Sums of squares for a spin-½ chain with YXY, X and Z terms

Each site n ∈ ℤ has a spin ½, with Pauli matrices Xₙ, Yₙ, Zₙ, and

H = Σₙ [−YₙXₙ₊₁Yₙ₊₂ − 2 Xₙ − Zₙ].

Bound the ground-state energy per site, e, by writing H as a constant plus squares.

Bounds are rounded outwards (lower ones down, upper ones up), but values after ≈ are rounded to the nearest. Gaps come from the printed numbers.

Term by term, e ≥ −4. Anticommuting terms do better: (−Y₁X₂Y₃ − 2X₁ − Z₁)² = 6, so e ≥ −√6 ≥ −2.450.

A square A†A has a nonnegative mean, and a Pauli string's lies in [−1, 1]. Write ≃ for equality once summed over translates.
A = 2Y₃ + 4iZ₁X₂ + 4iX₁X₃ − 11X₁Y₃ − 8iX₁Z₃ has A†A = 221 − 44X₁ − 176X₃ − 88Z₃ + 32X₁X₃ + 16X₁Z₃ − 88Y₁X₂Y₃ ≃ 221 − 220X₁ − 88Z₁ + 32X₁X₃ + 16X₁Z₃ − 88Y₁X₂Y₃.
B = 10 − 7X₃ − 4Z₃ − 2X₁X₃ − X₁Z₃ − 4Y₃X₄Y₅ has B†B = 186 + 36X₁ − 140X₃ − 80Z₃ − 40X₁X₃ − 20X₁Z₃ − 80Y₃X₄Y₅ ≃ 186 − 104X₁ − 80Z₁ − 40X₁X₃ − 20X₁Z₃ − 80Y₁X₂Y₃.
The summand of H is then ≃ (1/152) A†A + (1/190) B†B − 1849/760 − (1/190) X₁, so e ≥ −1849/760 − 1/190 = −1853/760 ≈ −2.4382.

Matrix-product states of bond dimension χ give e ≤ −2.288 (χ = 2) and −2.3418 (χ = 4 to 32). From its unrounded means, the best has ⟨A†A⟩ = 7.75 and ⟨B†B⟩ = 8.46. With their weights these contribute 0.0510 + 0.0445 = 0.0955 to its excess of about 0.0964 over −1853/760, and the leftover strings the rest. The best product state found has −2.2361, which puts the correlation energy at about 0.1057. Gaps to −2.3418 below are fractions of that.

A semidefinite program finds the best squares built from all strings, of limited length, in a window of sites, with leftover terms of H bounded by their size:

most factors | most sites spanned | window | strings | e ≥ | gap | time
1 | 1 | 4 | 13 | −3.237 | 847% | 0.02 s
1 | 1 | 12 | 37 | −3.237 | 847% | 0.03 s
2 | 2 | 4 | 40 | −2.419 | 73% | 0.04 s
2 | 2 | 10 | 112 | −2.3492 | 7.0% | 0.5 s
2 | 3 | 6 | 100 | −2.357 | 14% | 0.3 s
3 | 3 | 4 | 112 | −2.419 | 73% | 0.2 s
3 | 3 | 6 | 208 | −2.357 | 14% | 3 s
2 | 3 | 10 | 184 | −2.3445 | 2.6% | 3 s

So −2.3445 ≤ e ≤ −2.3418. The lower bound comes from the row (2, 3, 10), by a separate certificate that is not printed. The row (2, 2, 10) falls from −2.3492 to −2.367 when the squares may not use Yₙ anywhere, −2.359 without Zₙ, −2.353 without YₙYₙ₊₁, −2.3516 without ZₙYₙ₊₁, −2.3516 without YₙZₙ₊₁, −2.3514 without YₙXₙ₊₁, −2.3514 without XₙYₙ₊₁ and −2.3510 without ZₙZₙ₊₁. Other strings, which it uses no more than these, were not tested.

uncertified mean | best row's optimum | trial state
YₙXₙ₊₁Yₙ₊₂ | 0.227 | 0.215
Xₙ | 0.853 | 0.857
Zₙ | 0.410 | 0.414
XₙXₙ₊₂ | 0.730 | 0.733
XₙZₙ₊₂ | 0.441 | 0.443